Certifying the spin gap of a hexagonal antiprism in the attractive Hubbard model

The 12 sites have one orbital each, and the 24 bonds are 1–2–…–12, 1–3, 1–11, 1–12, 2–4, 2–12, 3–5, 4–6, 5–7, 6–8, 7–9, 8–10, 9–11 and 10–12. The Hamiltonian is H = −t Σ hᵢⱼ + U Σ nᵢ↑nᵢ↓, where hᵢⱼ = Σσ (c†ᵢσ cⱼσ + h.c.) hops along a bond. Here t = 1 and U = −2, so energies are in units of t.

For 13 electrons in this finite lattice model, E(S) is the lowest energy with total spin S. Which spin lies lowest, and by how much?

Bounds are rounded outwards (lower ones down, upper ones up). Gaps and percentages come from the rounded numbers.

The one-electron levels are −4, −2.732 (twice), 0 (three times), 0.732 (twice) and 2 (four times), so 13 free electrons leave an open shell, with one in the two orbitals at 0.732. The table has the first four of the six possible spins.

S | multiplets | free electrons | E(S) ≤ (Lanczos vector)
1/2 | 339,768 | −18.20 | −25.879
3/2 | 283,140 | −17.46 | −24.675
5/2 | 94,380 | −15.46 | −22.003
7/2 | 13,728 | −13.46 | −18.677

The trial states suggest Δ = E(3/2) − E(1/2) ≈ 1.204, but a positive lower bound on Δ needs a lower bound on E(3/2) above −25.879. We minimize ⟨H⟩ over moments for which ⟨A†B⟩ is a positive semidefinite matrix, and verify the dual solution in interval arithmetic. The sector enters as ⟨A†Z⟩ = 0 for Z = Σnᵢ − 13 and the total Sᶻ − S and S⁺, which annihilate a multiplet's top state. Moments are averaged over the 24 permutations of the sites that preserve H. Rung 0 draws A and B from 1, cᵢσ, nᵢ, nᵢ↑nᵢ↓, cᵢ↑cᵢ↓ and the spins Sᵢ, and each later rung adds a family, all together with adjoints, spin-rotated images and i ↔ j.

rung | added | moments | seconds | E(1/2) ≥ | E(3/2) ≥ | Δ ≥ | Δ ≤
0 | – | 63 and 63 | 0.1 | −30.197 | −27.465 | −1.586 | 5.522
1 | nᵢ↓cᵢ↑ on the 12 sites | 87 and 87 | 0.1 | −26.915 | −25.571 | 0.308 | 2.240
2 | c†ⱼ↓cᵢ↑cᵢ↓ on the 24 bonds | 273 and 273 | 0.6 | −26.800 | −25.460 | 0.419 | 2.125
3 | nᵢcⱼ↑ on the 24 bonds | 579 and 579 | 2.3 | −26.411 | −25.121 | 0.758 | 1.736
4 | c†ᵢσ cⱼσ′ and cᵢσ cⱼσ′ on the 24 bonds | 863 and 863 | 4.7 | −26.404 | −25.119 | 0.760 | 1.729
5 | c†ₖ↓cᵢ↑cᵢ↓ on the 24 pairs i, k two bonds apart | 1294 and 1294 | 14 | −26.323 | −25.019 | 0.860 | 1.648
6 | nᵢcₖ↑ on the 24 pairs i, k two bonds apart | 1697 and 1697 | 28 | −26.196 | −24.884 | 0.995 | 1.521
7 | Sᶻᵢcⱼ↑ + S⁻ᵢcⱼ↓ on the 24 bonds | 2398 and 2398 | 81 | −26.158 | −24.874 | 1.005 | 1.483

Rung 1 is the first to prove Δ > 0, and the last bracket is 40% as wide as the expected gap. For the other spins, rung 0 without the condition on S⁺ gives E(S) ≥ −23.465 for all S ≥ 5/2. So the ground state is a doublet, and these bounds put every other spin at least 1.005 higher. The differences of each rung's two lower bounds, 1.344, 1.340, 1.290, 1.285, 1.304, 1.312 and 1.284 from rung 1 on, are only estimates. At rung 6, a rotation-invariant mixture with only ⟨S²⟩ ≥ 15/4 has 830 moments and gives E(3/2) ≥ −26.393, a loss of 1.509. Keeping Sᶻ = 3/2 but dropping the condition on S⁺ gives −24.884, with no loss at these digits.

Some uncertified moments at rung 7, beside the symmetry-averaged trial states', are:

moment | S = 1/2, optimum | S = 1/2, trial | S = 3/2, optimum | S = 3/2, trial
⟨Sᶻ₁⟩ | 0.042 | 0.042 | 0.125 | 0.125
⟨h₁₂⟩ | 0.693 | 0.729 | 0.566 | 0.537
⟨h₁₃⟩ | 0.756 | 0.730 | 0.839 | 0.876
electrons per orbital at −4.000 | 1.984 | 1.986 | 1.984 | 1.986
electrons per orbital at −2.732 | 1.983 | 1.979 | 1.985 | 1.980
electrons per orbital at 0.000 | 1.842 | 1.901 | 1.629 | 1.634
electrons per orbital at 0.732 | 0.657 | 0.573 | 0.946 | 0.984
electrons per orbital at 2.000 | 0.052 | 0.052 | 0.067 | 0.046

For other values of U the first rungs give these lower bounds on Δ.

U | E(1/2) ≤ | E(3/2) ≤ | difference | rung 1 | rung 2 | rung 3 | rung 4 | rung 5 | rung 6 | rung 7
−8 | −55.740 | −50.774 | 4.966 | 2.184 | 2.618 | 3.619 | 3.622 | 3.787 | 4.007 | 4.055
1 | −14.860 | −14.275 | 0.585 | 0.185 | 0.205 | 0.289 | 0.303 | 0.369 | 0.425 | 0.477
2 | −11.840 | −11.379 | 0.461 | −0.566 | −0.511 | −0.300 | −0.279 | −0.184 | −0.069 | 0.136
4 | −6.694 | −6.449 | 0.245 | −2.014 | −1.934 | −1.433 | −1.362 | −1.241 | −1.107 | −0.524
8 | 0.426 | 0.472 | 0.046 | −3.277 | −3.189 | −2.274 | −2.224 | −2.083 | −1.951 | −1.030
16 | 10.403 | 10.378 | −0.025 | −3.640 | −3.581 | −2.146 | −2.136 | −2.037 | −1.911 | −1.069